Two electrons on a ring, between two solvable couplings

Two spin-polarized electrons on a ring have H = ½(p₁² + p₂²) + V, with V = 1/r along the chord r, for unit radius. For a radius of 1 bohr the energy is E hartree. E is the lowest level with total angular momentum 1.

Bounds are rounded outwards (lower ones down, upper ones up), and λ's fraction of the way between the solvable couplings is rounded down. Relative errors come from the printed numbers.

Write the state as f(r) times the free state with momenta 0 and 1. On f, H = 1/2 + K + V, and means ⟨…⟩ have the weight r²/(4 − r²)^(1/2) on [0, 2]. Here Krᵏ = ¼k(k + 2) rᵏ − k(k + 1) rᵏ⁻². With V = λ/r and ε = E − 1/2, f = Σcₖrᵏ needs k(k + 1)cₖ = λcₖ₋₁ + [¼(k − 2)k − ε]cₖ₋₂, with c₀ = 1.

At λ = 0, f = 1 has ε = 0.

To end at degree 1 the series needs ε = 3/4, and then c₁ = (1/2)λ and c₂ = −1/8 + (1/12)λ². The largest zero of c₂, λ² = 3/2, λ ≈ 1.22474, gives the nodeless ground state f ≈ 1 + 0.6124r.

ε(λ) is concave, being a minimum of linear functions, and λ = 1 lies at least 0.81649 of the way from 0 to 1.22474, so ε ≥ 0.81649 × 3/4 ≥ 0.6123. The two exact states, used as trial states, give the tangents 1 × 0.63662 ≤ 0.63662 and 3/4 − 0.22474 × 0.59417 ≤ 0.61647, whose slopes are their means of 1/r.

At λ = 1 itself, take ε = 0.5, the best from a scan, and stop at degree 1, working with exact coefficients and rounding only for display:
f ≈ 1 + 0.5r
(K + V − 0.5)f ≈ 0.1250r.
Both are positive, so Barta gives ε ≥ 0.5.

⟨Krᵏ⟩ = 0 and ⟨r⟩ = μ = (16/3)/π ≈ 1.697653 give ⟨r²⟩ = 3. So Barta's unrounded f has ⟨f²⟩ ≈ 3.4477, mean 0.5 + 0.1159359 and variance 0.0001551. The second level is 2 at λ = 0, and it rises with λ, so Temple subtracts 0.0001551/(2 − 0.6159359).

Against the estimate ε ≈ 0.61587198 from 14 powers:
method | ε | relative error
chord | ≥ 0.6123 | 0.58%
series of degree 1 | ≥ 0.5 | 19%
Temple | ≥ 0.615823 | 0.0080%
better tangent | ≤ 0.61647 | 0.097%
mean of Barta's f | ≤ 0.615936 | 0.010%
Hence 1.115823 ≤ E ≤ 1.115936.